# Squares that vanish on the high-spin state: the three half-filled orbitals of Cr(CH₃)₂⁺, taken as a quartet

Cr(CH₃)₂⁺, linear at the metal. Its heavy atoms lie along y. Bond lengths in Å: Cr–C2, Cr–C6 1.99. We keep 3 electrons in 3 localized ROHF/def2-SVP orbitals of the quartet, and freeze the other 38. Half filled in the mean field: 1 = dx²−y²(Cr), 2 = dyz(Cr), 3 = sp(C2) − sp(C6).

H = Σ h_pq E_pq + ½ Σ (pq|rs) (E_pq E_rs − δ_qr E_ps), where E_pq = a†_p↑ a_q↑ + a†_p↓ a_q↓. It is defined by these rounded integrals, in millihartree, with h_pq = h_qp and (pq|rs) = (qp|rs) = (rs|pq). Any others are zero.
h11 = −1601, h22 = −1711, h33 = −1223
(11|11) = 642, (11|22) = 657, (11|33) = 302, (22|22) = 797, (22|33) = 319, (33|33) = 353
(12|12) = 26, (13|13) = 11, (23|23) = 5

Proved bounds are rounded outwards. Means, estimates and other approximate numbers below are rounded one at a time, so a list of them can miss its exact total in the last digit, and one that shows as zero may just be small.

The determinant |↑↑↑⟩, with every spin up, is the only one with its spin, so it is an exact eigenstate. Its energy is E₀ = −1601 − 1711 − 1223 + 657 + 302 + 319 − 26 − 11 − 5 = −3299. Is it the lowest state of 3 electrons, and by how much? The aim is to decide that by writing H − E₀ as a sum of squares |A|² = A†A with nothing left over.

Diagonalizing in floating point finds no lower state, so try to prove that there is none.

## Which squares can appear

The squares must add up to zero in this state, so each A must annihilate it. Write E12 for E_pq with p = 1 and q = 2, n1 = E11 and T12 = E12 + E21. The state has no singlet pair to remove and no room to add one, so P_pp = a_p↓ a_p↑ and P_pq = a_q↓ a_p↑ + a_p↓ a_q↑ annihilate it, and so do their adjoints. No electron can move either, so E_pq − δ_pq annihilates it too. Operators that remove a triplet pair don't, so the repulsion of triplet pairs has to be disposed of in some other way. Between the pairs pq and rs it is (pr|qs) − (ps|qr), with the lower triangle
12: 631
13: 0, 291
23: 0, 0, 314

## Cancelling the triplet repulsion

Each electron has two partners, so for any symmetric matrix λ we may subtract λ(1) + λ(2) from the repulsion of every pair if we add 2 λ to h. With three orbitals, λ has just as many elements as the triplet matrix, and cancels it exactly. The diagonal needs λ_pp + λ_qq = (pp|qq) − (pq|pq), and the rest λ_pq = (pq|rr) − (pr|rq), where r is the third orbital:
λ11 = 304, λ22 = 327, λ33 = −13

What remains is H − E₀ = Σ M_xy P_x†P_y + f. Between the pairs pq and rs, M is half of (pr|qs) + (ps|qr) for the shifted repulsion:
P11: 34
P22: 26, 143
P33: 11, 5, 379
P12: 0, 0, 0, 26
P13: 0, 0, 0, 0, 11
P23: 0, 0, 0, 0, 0, 5
The one-electron part f vanishes in the high-spin state. With its highest level taken as zero, it is
f = 320 − 64 n2 − 256 n3

## Paying for the one-electron part

Let N_s = Σ |P_pp|² + ½ Σ_{p<q} |P_pq|² count the singlet pairs. It equals (3.75 − S(S + 1))/2 for total spin S, and so does the same sum for the adjoints. Call the margin of a matrix the largest γ for which its quadratic form is still a sum of squares after subtracting γ N_s. It is the lowest eigenvalue between normalized pairs, which we round down and check exactly. M has the margin 10, but f favours pairing the electrons in its lowest eigenvectors, and has to be paid for first.

The squares of the adjoints supply one-electron terms. For different p, q and r,
P_pp P_pp† − P_pp† P_pp = 1 − n_p
P_pq P_pq† − P_pq† P_pq = 2 − n_p − n_q
P_pq P_pp† − P_pp† P_pq = −E_pq
P_rq P_rp† − P_rp† P_rq = −E_pq
So look for a symmetric Q with Σ Q_xy (P_y P_x† − P_x† P_y) = f, up to a multiple of the fixed number of electrons. Then what remains is Σ Q_xy P_y P_x† + Σ (M − Q)_xy P_x†P_y. The simplest solution pays for each level with its own P_pp, and for each hop with the P_pp of the lower of its two orbitals:
Q(P22, P22) = 64, Q(P33, P33) = 256
Q has the margin 0 and M − Q has 10, so H − E₀ ≥ 10 N_s.

There are more unknowns than equations, so the other pairs can share the load. A numerical search for the largest total margin reaches about 10.0 (computed, not proved), and its rounded Q gains nothing over the simplest solution, so we keep the simplest one.

## Result

So it is proved that the multiplet with S = 3/2 is the only ground state of this Hamiltonian, as Hund's first rule would suggest, with the energy −3299 exactly, and that every other spin lies above it by at least the amount in the table. Only these orbitals take part, and they were optimized for one spin, so this doesn't settle the molecule's own spin.
The last column comes from diagonalizing in floating point, and isn't part of the proof.

| S | N_s | lower bound on its energy minus E₀ | computed |
| --- | --- | --- | --- |
| 1/2 | 1.5 | 15 | 23.3 |

# The same method for the three half-filled orbitals of Cr(CH₃)₂⁺ with its Cr–C2 and Cr–C6 bonds stretched to 2.25 Å, taken as a quartet

Cr(CH₃)₂⁺, linear at the metal, with its Cr–C2 and Cr–C6 bonds stretched from 1.99 to 2.25 Å. Its heavy atoms lie along y. We keep 3 electrons in 3 localized ROHF/def2-SVP orbitals of the quartet, and freeze the other 38. Half filled in the mean field: 1 = dx²−y²(Cr), 2 = dyz(Cr), 3 = sp(C2) − sp(C6).

H = Σ h_pq E_pq + ½ Σ (pq|rs) (E_pq E_rs − δ_qr E_ps), where E_pq = a†_p↑ a_q↑ + a†_p↓ a_q↓. It is defined by these rounded integrals, in millihartree, with h_pq = h_qp and (pq|rs) = (qp|rs) = (rs|pq). Any others are zero.
h11 = −1685, h22 = −1748, h33 = −1159
(11|11) = 718, (11|22) = 702, (11|33) = 282, (22|22) = 807, (22|33) = 290, (33|33) = 331
(12|12) = 28, (13|13) = 7, (23|23) = 4

The determinant |↑↑↑⟩, with every spin up, is the only one with its spin, so it is an exact eigenstate. Its energy is E₀ = −1685 − 1748 − 1159 + 702 + 282 + 290 − 28 − 7 − 4 = −3357. Is it the lowest state of 3 electrons, and by how much? The aim is to decide that by writing H − E₀ as a sum of squares |A|² = A†A with nothing left over.

Diagonalizing in floating point finds no lower state, so try to prove that there is none.

## Which squares can appear

The state has no singlet pair to remove and no room to add one, so P_pp = a_p↓ a_p↑ and P_pq = a_q↓ a_p↑ + a_p↓ a_q↑ annihilate it, and so do their adjoints. Operators that remove a triplet pair don't, so the repulsion of triplet pairs has to be disposed of in some other way. Between the pairs pq and rs it is (pr|qs) − (ps|qr), with the lower triangle
12: 674
13: 0, 275
23: 0, 0, 286

## Cancelling the triplet repulsion

Each electron has two partners, so for any symmetric matrix λ we may subtract λ(1) + λ(2) from the repulsion of every pair if we add 2 λ to h. The diagonal needs λ_pp + λ_qq = (pp|qq) − (pq|pq), and the rest λ_pq = (pq|rr) − (pr|rq), where r is the third orbital:
λ11 = 331.5, λ22 = 342.5, λ33 = −56.5

What remains is H − E₀ = Σ M_xy P_x†P_y + f. Between the pairs pq and rs, M is half of (pr|qs) + (ps|qr) for the shifted repulsion:
P11: 55
P22: 28, 122
P33: 7, 4, 444
P12: 0, 0, 0, 28
P13: 0, 0, 0, 0, 7
P23: 0, 0, 0, 0, 0, 4
The one-electron part f vanishes in the high-spin state. With its highest level taken as zero, it is
f = 291 − 41 n2 − 250 n3

## Paying for the one-electron part

Let N_s = Σ |P_pp|² + ½ Σ_{p<q} |P_pq|² count the singlet pairs. It equals (3.75 − S(S + 1))/2 for total spin S, and so does the same sum for the adjoints. M has the margin 8, but f favours pairing the electrons in its lowest eigenvectors, and has to be paid for first.

The simplest solution pays for each level with its own P_pp, and for each hop with the P_pp of the lower of its two orbitals:
Q(P22, P22) = 41, Q(P33, P33) = 250
Q has the margin 0 and M − Q has 8, so H − E₀ ≥ 8 N_s.

A numerical search for the largest total margin reaches about 8.0 (computed, not proved), and its rounded Q gains nothing over the simplest solution, so we keep the simplest one.

## Result

So it is proved that the multiplet with S = 3/2 is the only ground state of this Hamiltonian, as Hund's first rule would suggest, with the energy −3357 exactly, and that every other spin lies above it by at least the amount in the table. Only these orbitals take part, and they were optimized for one spin, so this doesn't settle the molecule's own spin.
The last column comes from diagonalizing in floating point, and isn't part of the proof.

| S | N_s | lower bound on its energy minus E₀ | computed |
| --- | --- | --- | --- |
| 1/2 | 1.5 | 12 | 16.4 |

# The same method for the three half-filled orbitals of Cr(CH₃)₂⁺ with its Cr–C2 and Cr–C6 bonds stretched to 3.10 Å, taken as a quartet

Cr(CH₃)₂⁺, linear at the metal, with its Cr–C2 and Cr–C6 bonds stretched from 1.99 to 3.10 Å. Its heavy atoms lie along y. We keep 3 electrons in 3 localized ROHF/def2-SVP orbitals of the quartet, and freeze the other 38. Half filled in the mean field: 1 = dx²−y²(Cr), 2 = dyz(Cr), 3 = sp(C2) − sp(C6).

H = Σ h_pq E_pq + ½ Σ (pq|rs) (E_pq E_rs − δ_qr E_ps), where E_pq = a†_p↑ a_q↑ + a†_p↓ a_q↓. It is defined by these rounded integrals, in millihartree, with h_pq = h_qp and (pq|rs) = (qp|rs) = (rs|pq). Any others are zero.
h11 = −1750, h22 = −1753, h33 = −946
(11|11) = 801, (11|22) = 751, (11|33) = 221, (22|22) = 817, (22|33) = 221, (33|33) = 288
(12|12) = 29, (13|13) = 2, (23|23) = 2

The determinant |↑↑↑⟩, with every spin up, is the only one with its spin, so it is an exact eigenstate. Its energy is E₀ = −1750 − 1753 − 946 + 751 + 221 + 221 − 29 − 2 − 2 = −3289. Is it the lowest state of 3 electrons, and by how much? The aim is to decide that by writing H − E₀ as a sum of squares |A|² = A†A with nothing left over.

Diagonalizing in floating point finds no lower state, so try to prove that there is none.

## Which squares can appear

The state has no singlet pair to remove and no room to add one, so P_pp = a_p↓ a_p↑ and P_pq = a_q↓ a_p↑ + a_p↓ a_q↑ annihilate it, and so do their adjoints. Operators that remove a triplet pair don't, so the repulsion of triplet pairs has to be disposed of in some other way. Between the pairs pq and rs it is (pr|qs) − (ps|qr), with the lower triangle
12: 722
13: 0, 219
23: 0, 0, 219

## Cancelling the triplet repulsion

Each electron has two partners, so for any symmetric matrix λ we may subtract λ(1) + λ(2) from the repulsion of every pair if we add 2 λ to h. The diagonal needs λ_pp + λ_qq = (pp|qq) − (pq|pq), and the rest λ_pq = (pq|rr) − (pr|rq), where r is the third orbital:
λ11 = 361, λ22 = 361, λ33 = −142

What remains is H − E₀ = Σ M_xy P_x†P_y + f. Between the pairs pq and rs, M is half of (pr|qs) + (ps|qr) for the shifted repulsion:
P11: 79
P22: 29, 95
P33: 2, 2, 572
P12: 0, 0, 0, 29
P13: 0, 0, 0, 0, 2
P23: 0, 0, 0, 0, 0, 2
The one-electron part f vanishes in the high-spin state. With its highest level taken as zero, it is
f = 205 − 3 n2 − 202 n3

## Paying for the one-electron part

Let N_s = Σ |P_pp|² + ½ Σ_{p<q} |P_pq|² count the singlet pairs. It equals (3.75 − S(S + 1))/2 for total spin S, and so does the same sum for the adjoints. M has the margin 4, but f favours pairing the electrons in its lowest eigenvectors, and has to be paid for first.

The simplest solution pays for each level with its own P_pp, and for each hop with the P_pp of the lower of its two orbitals:
Q(P22, P22) = 3, Q(P33, P33) = 202
Q has the margin 0 and M − Q has 4, so H − E₀ ≥ 4 N_s.

A numerical search for the largest total margin reaches about 4.0 (computed, not proved), and its rounded Q gains nothing over the simplest solution, so we keep the simplest one.

## Result

So it is proved that the multiplet with S = 3/2 is the only ground state of this Hamiltonian, as Hund's first rule would suggest, with the energy −3289 exactly, and that every other spin lies above it by at least the amount in the table. Only these orbitals take part, and they were optimized for one spin, so this doesn't settle the molecule's own spin.
The last column comes from diagonalizing in floating point, and isn't part of the proof.

| S | N_s | lower bound on its energy minus E₀ | computed |
| --- | --- | --- | --- |
| 1/2 | 1.5 | 6 | 6.0 |

# The same method for the three half-filled orbitals of NiH(CH₃)⁺ with its Ni–H2 bond stretched to 1.75 Å, taken as a quartet

NiH(CH₃)⁺, bent to 120°, with its Ni–H2 bond stretched from 1.52 to 1.75 Å. We keep 3 electrons in 3 localized ROHF/def2-SVP orbitals of the quartet, and freeze the other 34. Half filled in the mean field: 1 = d′′′(Ni), 2 = d′′′′(Ni), 3 = s(H2) − sp(C).

H = Σ h_pq E_pq + ½ Σ (pq|rs) (E_pq E_rs − δ_qr E_ps), where E_pq = a†_p↑ a_q↑ + a†_p↓ a_q↓. It is defined by these rounded integrals, in millihartree, with h_pq = h_qp and (pq|rs) = (qp|rs) = (rs|pq). Any others are zero.
h11 = −2314, h22 = −2284, h33 = −1404, h12 = 2, h13 = −2, h23 = 17
(11|11) = 1044, (11|22) = 933, (11|33) = 363, (22|22) = 1005, (22|33) = 367, (33|33) = 435
(12|12) = 45, (13|13) = 3, (23|23) = 5
(11|13) = −1, (11|23) = −4, (22|23) = −4, (33|12) = −1, (33|23) = −6

The determinant |↑↑↑⟩, with every spin up, is the only one with its spin, so it is an exact eigenstate. Its energy is E₀ = −2314 − 2284 − 1404 + 933 + 363 + 367 − 45 − 3 − 5 = −4392. Is it the lowest state of 3 electrons, and by how much? The aim is to decide that by writing H − E₀ as a sum of squares |A|² = A†A with nothing left over.

Diagonalizing in floating point finds no lower state, so try to prove that there is none.

## Which squares can appear

The state has no singlet pair to remove and no room to add one, so P_pp = a_p↓ a_p↑ and P_pq = a_q↓ a_p↑ + a_p↓ a_q↑ annihilate it, and so do their adjoints. Operators that remove a triplet pair don't, so the repulsion of triplet pairs has to be disposed of in some other way. Between the pairs pq and rs it is (pr|qs) − (ps|qr), with the lower triangle
12: 888
13: −4, 360
23: 0, −1, 362

## Cancelling the triplet repulsion

Each electron has two partners, so for any symmetric matrix λ we may subtract λ(1) + λ(2) from the repulsion of every pair if we add 2 λ to h. The diagonal needs λ_pp + λ_qq = (pp|qq) − (pq|pq), and the rest λ_pq = (pq|rr) − (pr|rq), where r is the third orbital:
λ11 = 443, λ22 = 445, λ33 = −83, λ12 = −1, λ23 = −4

What remains is H − E₀ = Σ M_xy P_x†P_y + f. Between the pairs pq and rs, M is half of (pr|qs) + (ps|qr) for the shifted repulsion:
P11: 158
P22: 45, 115
P33: 3, 5, 601
P12: 1, 1, 0, 45
P13: −1, 0, 0, 0, 3
P23: 0, 0, −2, 0, 0, 5
The one-electron part f vanishes in the high-spin state. With its highest level taken as zero, it is
f = 210 − 34 n1 − 176 n3 − 2 T13 + 9 T23

## Paying for the one-electron part

Let N_s = Σ |P_pp|² + ½ Σ_{p<q} |P_pq|² count the singlet pairs. It equals (3.75 − S(S + 1))/2 for total spin S, and so does the same sum for the adjoints. M has the margin 5.9, but f favours pairing the electrons in its lowest eigenvectors, and has to be paid for first.

The simplest solution pays for each level with its own P_pp, and for each hop with the P_pp of the lower of its two orbitals:
Q(P11, P11) = 34, Q(P33, P33) = 176, Q(P33, P13) = 2, Q(P33, P23) = −9
Q has the margin −1 and M − Q has 5.9, so H − E₀ ≥ 4.9 N_s.

A numerical search for the largest total margin reaches about 6.0 (computed, not proved), and its rounded Q gains only 0.6 over the simplest solution, so we keep the simplest one.

## Result

So it is proved that the multiplet with S = 3/2 is the only ground state of this Hamiltonian, as Hund's first rule would suggest, with the energy −4392 exactly, and that every other spin lies above it by at least the amount in the table. Only these orbitals take part, and they were optimized for one spin, so this doesn't settle the molecule's own spin.
The last column comes from diagonalizing in floating point, and isn't part of the proof.

| S | N_s | lower bound on its energy minus E₀ | computed |
| --- | --- | --- | --- |
| 1/2 | 1.5 | 7.35 | 11.4 |